Moments of a positive wave function for a sextic potential in two dimensions

(a) A particle in two dimensions has H = −∇² + V with V = 4r⁶ + 8r⁴ + r² (ħ²/2m = 1). E₀ is its lowest energy. Enclose E₀ by the method of Handy and Bessis, with no trial state.
(b) E₀ is its lowest energy with angular momentum ℓ = 1. The rest is as in (a).
(c) E₀ is its lowest energy with angular momentum ℓ = 3. The rest is as in (a).

Bounds are rounded outwards (lower ones down, upper ones up). Gaps and percentages come from the rounded numbers as printed.

(a) The ground state has no node, so work among radial states. Here ∇²ψ = ψ″ + ψ′/r, with weight r.

The lowest eigenfunction ψ is positive, so μₙ = (r²ⁿ e^(−r⁴/2 − r²), ψ) are moments of a positive measure; set μ₀ = 1. Moving H onto the test function gives Eμₙ = (H(r²ⁿ e^(−r⁴/2 − r²)), ψ), which fixes each next moment.

Eμ₀ = 4μ₀ + 5μ₁ gives μ₁ = (E − 4)/5. Now μ₁ ≥ 0, that is E ≥ 4.

Eμ₁ = −4μ₀ + 12μ₁ + 13μ₂ gives μ₂ = (E² − 16E + 68)/65. By Cauchy–Schwarz, μ₀μ₂ − μ₁² ≥ 0, that is −2E² + 6E + 33 ≥ 0. Its real zeros are near −2.83 and 5.8301. It is negative for E ≥ 5.84, so E₀ < 5.84.

Eμ₂ = −16μ₁ + 20μ₂ + 21μ₃ gives μ₃ = (E³ − 36E² + 596E − 2192)/1365. By Cauchy–Schwarz, μ₁μ₃ − μ₂² ≥ 0, that is −2E⁴ + 38E³ + 347E² − 3448E + 4220 ≥ 0. Its real zeros are near −11.3, 1.48, 5.39901 and 23.4. It is negative on [4, 5.399], so E₀ > 5.399.

Eμ₃ = −36μ₂ + 28μ₃ + 29μ₄ gives μ₄ = (E⁴ − 64E³ + 2360E² − 30976E + 112784)/39585. By Cauchy–Schwarz, μ₂μ₄ − μ₃² ≥ 0, that is −2E⁶ + 102E⁵ + 85E⁴ − 40816E³ + 317080E² − 1589024E + 5428624 ≥ 0. Its real zeros are near −20.8, 5.51907, 21.4 and 42.6. It is negative on [5.52, 5.84], so E₀ < 5.52.

So 5.399 ≤ E₀ ≤ 5.520, a gap of 2.2% of the zero-point energy. Numerically (uncertified) E₀ ≈ 5.4861. On the same scale the lower bounds 4.000 and 5.399 miss it by 27% and 1.6%, and the upper bounds 5.840 and 5.520 by 6.5% and 0.62%.

(b) Writing ψ = re^(iθ)f(r) makes f a radial function in 4 dimensions, with ∇²f = f″ + 3f′/r and weight r³.

The lowest eigenfunction f is positive, so μₙ = (r²ⁿ e^(−r⁴/2 − r²), f) are moments of a positive measure; set μ₀ = 1. Moving H onto the test function gives Eμₙ = (H(r²ⁿ e^(−r⁴/2 − r²)), f), which fixes each next moment.

Eμ₀ = 8μ₀ + 9μ₁ gives μ₁ = (E − 8)/9. Now μ₁ ≥ 0, that is E ≥ 8.

Eμ₁ = −8μ₀ + 16μ₁ + 17μ₂ gives μ₂ = (E² − 24E + 200)/153. By Cauchy–Schwarz, μ₀μ₂ − μ₁² ≥ 0, that is −E² + 7E + 89 ≥ 0. Its real zeros are near −6.56 and 13.5623. It is negative for E ≥ 13.57, so E₀ < 13.57.

Eμ₂ = −24μ₁ + 24μ₂ + 25μ₃ gives μ₃ = (E³ − 48E² + 1184E − 8064)/3825. By Cauchy–Schwarz, μ₁μ₃ − μ₂² ≥ 0, that is −E⁴ + 31E³ + 282E² − 7264E + 12088 ≥ 0. Its real zeros are near −16.3, 1.82, 12.2677 and 33.2. It is negative on [8, 12.26], so E₀ > 12.26.

So 12.26 ≤ E₀ ≤ 13.57, a gap of 10% of the height above the bottom of the well. Numerically (uncertified) E₀ ≈ 12.646. On the same scale the lower bounds 8.00 and 12.26 miss it by 37% and 3.1%, and the upper by 7.3%.

(c) Writing ψ = r³e^(3iθ)f(r) makes f a radial function in 8 dimensions, with ∇²f = f″ + 7f′/r and weight r⁷.

Eμ₀ = 16μ₀ + 17μ₁ gives μ₁ = (E − 16)/17. Now μ₁ ≥ 0, that is E ≥ 16.

Eμ₁ = −16μ₀ + 24μ₁ + 25μ₂ gives μ₂ = (E² − 40E + 656)/425. By Cauchy–Schwarz, μ₀μ₂ − μ₁² ≥ 0, that is −E² + 15E + 594 ≥ 0. Its real zeros are near −18.0 and 33.000. It is negative for E ≥ 33.1, so E₀ < 33.1.

Eμ₂ = −40μ₁ + 32μ₂ + 33μ₃ gives μ₃ = (E³ − 72E² + 2936E − 36992)/14025. By Cauchy–Schwarz, μ₁μ₃ − μ₂² ≥ 0, that is −E⁴ + 55E³ + 763E² − 45920E + 74464 ≥ 0. Its real zeros are near −29.0, 1.67, 28.527 and 53.8. It is negative on [16, 28.5], so E₀ > 28.5.

So 28.5 ≤ E₀ ≤ 33.1, a gap of 15% of the height above the bottom of the well. Numerically (uncertified) E₀ ≈ 30.51. On the same scale the lower bounds 16.0 and 28.5 miss it by 48% and 6.6%, and the upper by 8.5%.